A one-dimensional cluster A₄B₂ with contact forces

The real line holds four bosons A of mass 1 and two bosons B of mass 1. H = Σpᵢ²/2mᵢ + Σgᵢⱼδ(xᵢ − xⱼ) over 15 pairs (ħ = 1), where g(AA) = −1, g(AB) = −1 and g(BB) = −2. Is A₄B₂ stable, and where is the bottom E of its spectrum?

Decimal bounds, including those on the margin of stability, are rounded outwards (lower ones down, upper ones up). Percentages come from the printed bounds.

A pair of reduced mass μ has the cusp exp(−κ|x|), with κ = −μg: κ(AA) = 1 × 1/2 = 1/2, κ(AB) = 1 × 1/2 = 1/2 and κ(BB) = 2 × 1/2 = 1. So A₂ is bound at −½ × 1/2 × 1 = −1/4, AB is bound at −½ × 1/2 × 1 = −1/4 and B₂ is bound at −½ × 1 × 2 = −1.

Hall–Post: the internal kinetic energy is the sum of the pairs' relative ones with weights (mᵢ + mⱼ)/6, and each weight divides that pair's energy. That gives E ≥ −6 × (1/4)/(1/3) − 8 × (1/4)/(1/3) − 1/(1/3) = −27/2 = −13.5000.

Barta: E is at least the least Hψ/ψ of any positive ψ. The product ψ of the 15 cusps cancels every δ, and decays in each gap at the rate a = Σκ of the pairs spanning it. With vᵢ = −∂ᵢ ln ψ/mᵢ, the nine orderings up to reflection have
ordering | a | v | Hψ/ψ = −Σ½mv² | probability, rounded to sum to 1
AAAABB | 5/2, 4, 9/2, 4, 3 | −5/2, −3/2, −1/2, 1/2, 1, 3 | −19/2 | 0.1495
AAABAB | 5/2, 4, 9/2, 9/2, 3 | −5/2, −3/2, −1/2, 0, 3/2, 3 | −10 | 0.1329
AAABBA | 5/2, 4, 9/2, 9/2, 5/2 | −5/2, −3/2, −1/2, 0, 2, 5/2 | −19/2 | 0.1594
AABAAB | 5/2, 4, 5, 9/2, 3 | −5/2, −3/2, −1, 1/2, 3/2, 3 | −21/2 | 0.1196
AABABA | 5/2, 4, 5, 9/2, 5/2 | −5/2, −3/2, −1, 1/2, 2, 5/2 | −10 | 0.1435
AABBAA | 5/2, 4, 5, 4, 5/2 | −5/2, −3/2, −1, 1, 3/2, 5/2 | −19/2 | 0.0807
ABAAAB | 5/2, 9/2, 5, 9/2, 3 | −5/2, −2, −1/2, 1/2, 3/2, 3 | −11 | 0.1063
ABAABA | 5/2, 9/2, 5, 9/2, 5/2 | −5/2, −2, −1/2, 1/2, 2, 5/2 | −21/2 | 0.0638
BAAAAB | 3, 9/2, 5, 9/2, 3 | −3, −3/2, −1/2, 1/2, 3/2, 3 | −23/2 | 0.0443
The least value, in BAAAAB, proves E ≥ −23/2 = −11.5000. The probabilities go as 1/Πa, halved for AABBAA, ABAABA and BAAAAB with no separate mirror image, and averaging with their unrounded values gives E ≤ −181877/18062 ≤ −10.0695.

The v need not be a gradient. Squaring ∂ᵢ + mᵢvᵢ proves E ≥ −max Σ½mv² whenever the separation speeds of two neighbours, before and after their exchange, add up to at least −2g: 2 for AA, 2 for AB and 4 for BB. The optimum rounds to this, with v reversed and negated in mirror images.
ordering | v | Σ½mv²
AAAABB | −2.55, −1.55, −0.55, 0.45, 1.09, 3.09 | 10.0731
AAABAB | −2.54, −1.54, −0.54, 0.16, 1.52, 2.97 | 10.13585
AAABBA | −2.56, −1.56, −0.56, 0.04, 2.04, 2.59 | 10.08605
AABAAB | −2.53, −1.53, −0.8, 0.5, 1.5, 2.88 | 10.0881
AABABA | −2.55, −1.55, −0.9, 0.5, 1.93, 2.55 | 10.0962
AABBAA | −2.57, −1.57, −1, 1, 1.57, 2.57 | 10.0698
ABAAAB | −2.52, −1.77, −0.5, 0.5, 1.5, 2.82 | 10.09285
ABAABA | −2.53, −1.85, −0.5, 0.5, 1.85, 2.53 | 10.0734
BAAAAB | −2.75, −1.5, −0.5, 0.5, 1.5, 2.75 | 10.0625
In AAABBA, for instance, AA has 2 × 1 = 2, AB has 0.6 + 1.4 = 2 with AABABA, BB has 2 × 2 = 4 and BA has 0.55 + 1.45 = 2 with AAABAB. Hence E ≥ −10.13585.

For an upper bound, let the rate in a gap depend freely on the two groups that it separates: a = 2.5 for A–A₃B₂, 2.9 for B–A₄B, 4.1 for A₂–A₂B₂, 4.5 for AB–A₃B, 4.1 for B₂–A₄, 4.6 for A₃–AB₂ and 5 for A₂B–A₂B.
ordering | probability, rounded to sum to 1 | v | Σ½mv² | contacts Σga
AAAABB | 0.1460 | −2.5, −1.6, −0.5, 0.5, 1.2, 2.9 | 9.580 | −2.5 − 4.1 − 4.6 − 4.1 − 5.8 = −21.1
AAABAB | 0.1331 | −2.5, −1.6, −0.5, 0.1, 1.6, 2.9 | 10.02 | −2.5 − 4.1 − 4.6 − 4.5 − 2.9 = −18.6
AAABBA | 0.1543 | −2.5, −1.6, −0.5, 0.1, 2, 2.5 | 9.660 | −2.5 − 4.1 − 4.6 − 9 − 2.5 = −22.7
AABAAB | 0.1224 | −2.5, −1.6, −0.9, 0.5, 1.6, 2.9 | 10.42 | −2.5 − 4.1 − 5 − 4.5 − 2.9 = −19
AABABA | 0.1420 | −2.5, −1.6, −0.9, 0.5, 2, 2.5 | 10.06 | −2.5 − 4.1 − 5 − 4.5 − 2.5 = −18.6
AABBAA | 0.0779 | −2.5, −1.6, −0.9, 0.9, 1.6, 2.5 | 9.620 | −2.5 − 4.1 − 10 − 4.1 − 2.5 = −23.2
ABAAAB | 0.1115 | −2.5, −2, −0.5, 0.5, 1.6, 2.9 | 10.86 | −2.5 − 4.5 − 5 − 4.5 − 2.9 = −19.4
ABAABA | 0.0647 | −2.5, −2, −0.5, 0.5, 2, 2.5 | 10.50 | −2.5 − 4.5 − 5 − 4.5 − 2.5 = −19
BAAAAB | 0.0481 | −2.9, −1.6, −0.5, 0.5, 1.6, 2.9 | 11.22 | −2.9 − 4.5 − 5 − 4.5 − 2.9 = −19.8
The unrounded entries give E ≤ −10.0719, and sums of 3, 8 and 24 such functions, which lack in–out correlation between identical particles, give −10.0827, −10.0837 and −10.0840 (0.86 s).

Against E ≤ −10.0840, relative gaps are 34% for Hall–Post, 14% for Barta and 0.059% for the unrounded v, whose bound is −10.0899 (30 ms). Uncertified, the optimum's multipliers (and the trial state) give probability 0.150 (0.153) to AAABBA, 0.140 (0.143) to AAAABB and 0.140 (0.141) to AABABA, the trial state's three likeliest orderings, while ⟨δ⟩ is 1.20 (1.20) for AA, 1.25 (1.25) for AB and 1.52 (1.51) for BB.

The same bound on the fragments gives thresholds of at least −6.1827 for A + A₃B₂, −5 for B + A₄B, at least −3.7795 for A₂ + A₂B₂, −7/2 for B₂ + A₄, at least −2.8832 for A₃ + AB₂, −11/4 for AB + A₃B and −2 for A₂B + A₂B. So A₄B₂ is stable, by at least 3.9013, or about 39% of |E|.